Density-matrix conditions for a 2×5 ladder in the Hubbard model

The 10 sites have one orbital each, and the 13 bonds are 1–2–3–4–5, 6–7–8–9–10, 1–6, 2–7, 3–8, 4–9 and 5–10. The Hamiltonian is H = −t Σ hᵢⱼ + U Σ nᵢ↑nᵢ↓, where hᵢⱼ = Σσ (c†ᵢσ cⱼσ + h.c.) hops along a bond. Here t = 1 and U = 6, so energies are in units of t.

We bound E₀, the lowest energy of this finite lattice model with 10 electrons and any spin, by minimizing ⟨H⟩ under conditions that every two-electron density matrix obeys. The dual solutions are verified in interval arithmetic.

Bounds are rounded outwards (lower ones down, upper ones up). Gaps, gains and their percentages come from the printed numbers.

The one-electron levels are ±2.732, ±2, ±1, ±0.732 and 0 (twice), so 10 free electrons leave an open shell, with two in the two orbitals at 0. The best determinant found, which breaks spin symmetry with |n↑ − n↓| up to 0.90, gives E₀ ≤ −4.016 and a Lanczos vector of spin 0 over 63,504 determinants gives E₀ ≤ −4.859, a correlation energy of 0.843.

Averaged over spin rotations and the four permutations of the sites that preserve H, the one- and two-electron density matrices have 719 distinct entries, which fix ⟨H⟩ and are tied by ⟨Σnᵢ⟩ = 10 and ⟨c†c(Σnᵢ − 10)⟩ = 0. Condition D asks for ⟨A†A⟩ ≥ 0 for every combination A of products cc, which gives blocks of 55 singlet and 45 triplet pairs. Alone, it lets all 45 electron pairs take the ground state of two electrons with the one-body terms divided by 9. That energy is at least −0.5513 for a singlet and −0.5258 for a triplet, so E₀ ≥ 45×(−0.5513) = −24.8085. This puts 8.50 electrons in one orbital.

Q does the same for c†c†, and G for c†c less a constant, with 100 charge and 100 spin operators. T1 and T2 ask for ⟨A†A + AA†⟩ ≥ 0 with A made of ccc or of c†cc, in which three-electron terms cancel; T2 has 1000 spin-½ and 450 spin-3/2 operators. Symmetry splits the blocks further.

conditions | largest block | seconds | E₀ ≥ | gap/correlation energy
DQ | 18 | 0.5 | −8.006 | 373%
DG | 26 | 1.3 | −5.595 | 87%
DQG | 26 | 1.4 | −5.533 | 80%
DQG + T1 | 83 | 5.0 | −5.216 | 42%
DQG + T2 terms within a bond | 26 | 1.5 | −5.533 | 80%
DQG + T2 terms on any two sites | 72 | 1.9 | −5.229 | 44%
DQG + T1 + T2 | 252 | 63 | −5.042 | 22%

The optima found violate the missing conditions by these lowest eigenvalues, for A with a unit vector of coefficients over distinct products of spin orbitals.

optimum | Q (singlet, triplet) | G (charge, spin) | T1 (spin ½, 3/2) | T2 (spin ½, 3/2)
D | −3.7, −3.7 | −11, −34 | −3.8, −3.8 | −34, −34
DQ | imposed | −1.0, −0.79 | −0.21, −0.20 | −1.0, −0.84
DG | −0.053, −0.022 | imposed | −0.097, −0.058 | −0.13, −0.090
DQG | imposed | imposed | −0.098, −0.037 | −0.14, −0.088
DQG + T1 | imposed | imposed | imposed | −0.033, −0.035

A most violated T2 operator at the DQG optimum has 0.2%, 49.3% and 50.5% of its weight on one, two and three sites. Of the 0.491 that T1 and T2 gain together, T1 alone brings 65% and T2 within bonds 0%. Taking one block out of DQG lowers its unrounded bound by 0.337 for G's spin block, 0.138 for G's charge block, 0.056 for D's singlets and 0.056 for Q's singlets, and by under 0.001 for D's triplets or Q's triplets. Some of the uncertified optimal moments compare with the symmetry-averaged trial state's as follows.

moment | DQ | DQG | all five | trial state
⟨n₁↑n₁↓⟩ | 0.037 | 0.051 | 0.053 | 0.053
⟨n₂↑n₂↓⟩ | 0.040 | 0.061 | 0.066 | 0.064
⟨n₃↑n₃↓⟩ | 0.045 | 0.065 | 0.070 | 0.068
⟨h₁₂⟩ | 0.873 | 0.712 | 0.696 | 0.677
⟨h₁₆⟩ | 0.938 | 0.768 | 0.751 | 0.759
⟨h₂₃⟩ | 0.924 | 0.733 | 0.704 | 0.666
⟨h₂₇⟩ | 0.404 | 0.539 | 0.527 | 0.508
⟨h₃₈⟩ | 0.533 | 0.589 | 0.581 | 0.574
⟨S₁·S₂⟩ | −0.740 | −0.345 | −0.352 | −0.361
⟨S₁·S₆⟩ | −0.835 | −0.398 | −0.401 | −0.434
⟨S₂·S₃⟩ | −0.729 | −0.292 | −0.310 | −0.311
⟨S₂·S₇⟩ | −0.214 | −0.218 | −0.263 | −0.286
natural occupation 4 | 1.755 | 1.502 | 1.418 | 1.379
natural occupation 5 | 1.036 | 1.044 | 1.006 | 1.007
natural occupation 6 | 0.964 | 0.956 | 0.993 | 0.993
natural occupation 7 | 0.245 | 0.498 | 0.580 | 0.620

As the electron number N varies, the first three rungs give these lower bounds.

N | best determinant | trial spin | E₀ ≤ | DQ | DG | DQG | last gap/correlation energy
6 | −7.241 | 0 | −8.735 | −10.402 | −9.319 | −9.271 | 36%
7 | −6.585 | 1/2 | −8.211 | −10.704 | −9.274 | −9.148 | 58%
8 | −5.836 | 0 | −7.492 | −10.634 | −8.786 | −8.603 | 67%
9 | −4.872 | 1/2 | −6.145 | −9.832 | −7.708 | −7.525 | 108%
10 | −4.016 | 0 | −4.859 | −8.006 | −5.595 | −5.533 | 80%
11 | 1.128 | 1/2 | −0.145 | −3.832 | −2.289 | −1.525 | 108%
12 | 6.164 | 0 | 4.508 | 1.366 | 1.763 | 3.397 | 67%